Building the Kantorovich potential of three electrons on 6 sites of a square lattice

A finite lattice model has three electrons, at most one per site. The sites are A (0,0), B (1,0), C (0,1), D (0,2), E (1,2), F (1,3):

  A B
  C
  D E
    F

The Coulomb pair energy 120/r is rounded to w = 120, 85, 60, 54, 40, 38 at squared distances r² = 1, 2, 4, 5, 9, 10. The mean occupations are ρ = A 0.3, B 0.3, C 0.85, D 0.7, E 0.7, F 0.15. A plan is a mixture of configurations (lists of occupied sites) with these means, and V is the least mean repulsion of any plan. No quantum state with these occupations has less.

The pair energies are
    B   C   D   E   F
A 120 120  60  54  38
B      85  54  60  40
C         120  85  54
D             120  85
E                 120

Given any potential u on the sites, call a configuration's repulsion minus its sum of u its net energy. If c is the lowest of the 20 net energies, averaging gives V ≥ c + Σ u_i ρ_i. Start from the Fermi–Amaldi potential, 2/3 of Σ_{j≠i} w_ij ρ_j, rounded: u = A 149, B 129, C 142, D 155, E 139, F 142. The lowest is ADF, with c = 183 − 149 − 155 − 142 = −263, so V ≥ −263 + 431.2 = 168.2.

If every lowest configuration has at most k electrons in a set S, but ρ(S) > k, raising u on S by δ gains δ(ρ(S) − k), until a fuller configuration ties. Each step scans many sets for an S with a large gain. It lists the configurations that are lowest, then one that ties with them soonest and its present net energy.
1. S = CDE has ρ = 2.25 but gets 1 from ADF. ADE has 2 there, at 234 − 149 − 155 − 139 = −209, so δ = 54. Now u = (149, 129, 196, 209, 193, 142), c = −317, V ≥ 235.7.
2. S = C has ρ = 0.85 but gets none from ADE, ADF. BCE has 1 there, at 230 − 129 − 196 − 193 = −288, so δ = 29. Now u = (149, 129, 225, 209, 193, 142), c = −317, V ≥ 260.35.
3. S = CDE has ρ = 2.25 but gets at most 2 from ADE, ADF, BCE, BCF, CDF. CDE has 3 there, at 325 − 225 − 209 − 193 = −302, so δ = 15. Now u = (149, 129, 240, 224, 208, 142), c = −347, V ≥ 264.1.
4. S = ABCD has ρ = 2.15 but gets 2 from ADE, BCE, CDE, CDF. BCD has 3 there, at 259 − 129 − 240 − 224 = −334, so δ = 13. Now u = (162, 142, 253, 237, 208, 142), c = −373, V ≥ 266.05.
5. S = AC has ρ = 1.15 but gets 1 from ADE, BCD, BCE, CDE, CDF. ACE has 2 there, at 259 − 162 − 253 − 208 = −364, so δ = 9. Now u = (171, 142, 262, 237, 208, 142), c = −382, V ≥ 267.4.

The lowest configurations can now be mixed into ρ, and such a plan attains the bound:
probability | configuration | repulsion | sum of u
0.25 | CDE | 120 + 85 + 120 = 325 | 707
0.15 | ACE | 120 + 54 + 85 = 259 | 641
0.15 | ADE | 60 + 54 + 120 = 234 | 616
0.15 | BCD | 85 + 54 + 120 = 259 | 641
0.15 | BCE | 85 + 60 + 85 = 230 | 612
0.15 | CDF | 120 + 54 + 85 = 259 | 641
Hence V = 0.25·325 + 0.15·259 + 0.15·234 + 0.15·259 + 0.15·230 + 0.15·259 = 267.4, which is 56.25 below the mean field, Σ_{i<j} w_ij ρ_i ρ_j = 323.65. Relative to that 56.25, the gap was 176% initially, 56% after step 1, 5.9% after step 3 and 2.4% after step 4.

An error in the potential leaves the bound valid, at this price:
change | a lowest configuration | change in c | change in Σ u_i ρ_i | loss
u_C + 5 | ACE | −5 | 4.25 | 0.75
u_C − 5 | ADE | 0 | −4.25 | 4.25
u_D + 5 | ADE | −5 | 3.5 | 1.5
u_D − 5 | ACE | 0 | −3.5 | 3.5
u_E + 5 | ACE | −5 | 3.5 | 1.5
u_E − 5 | BCD | 0 | −3.5 | 3.5
u_A + 5 | ACE | −5 | 1.5 | 3.5
u_A − 5 | BCD | 0 | −1.5 | 1.5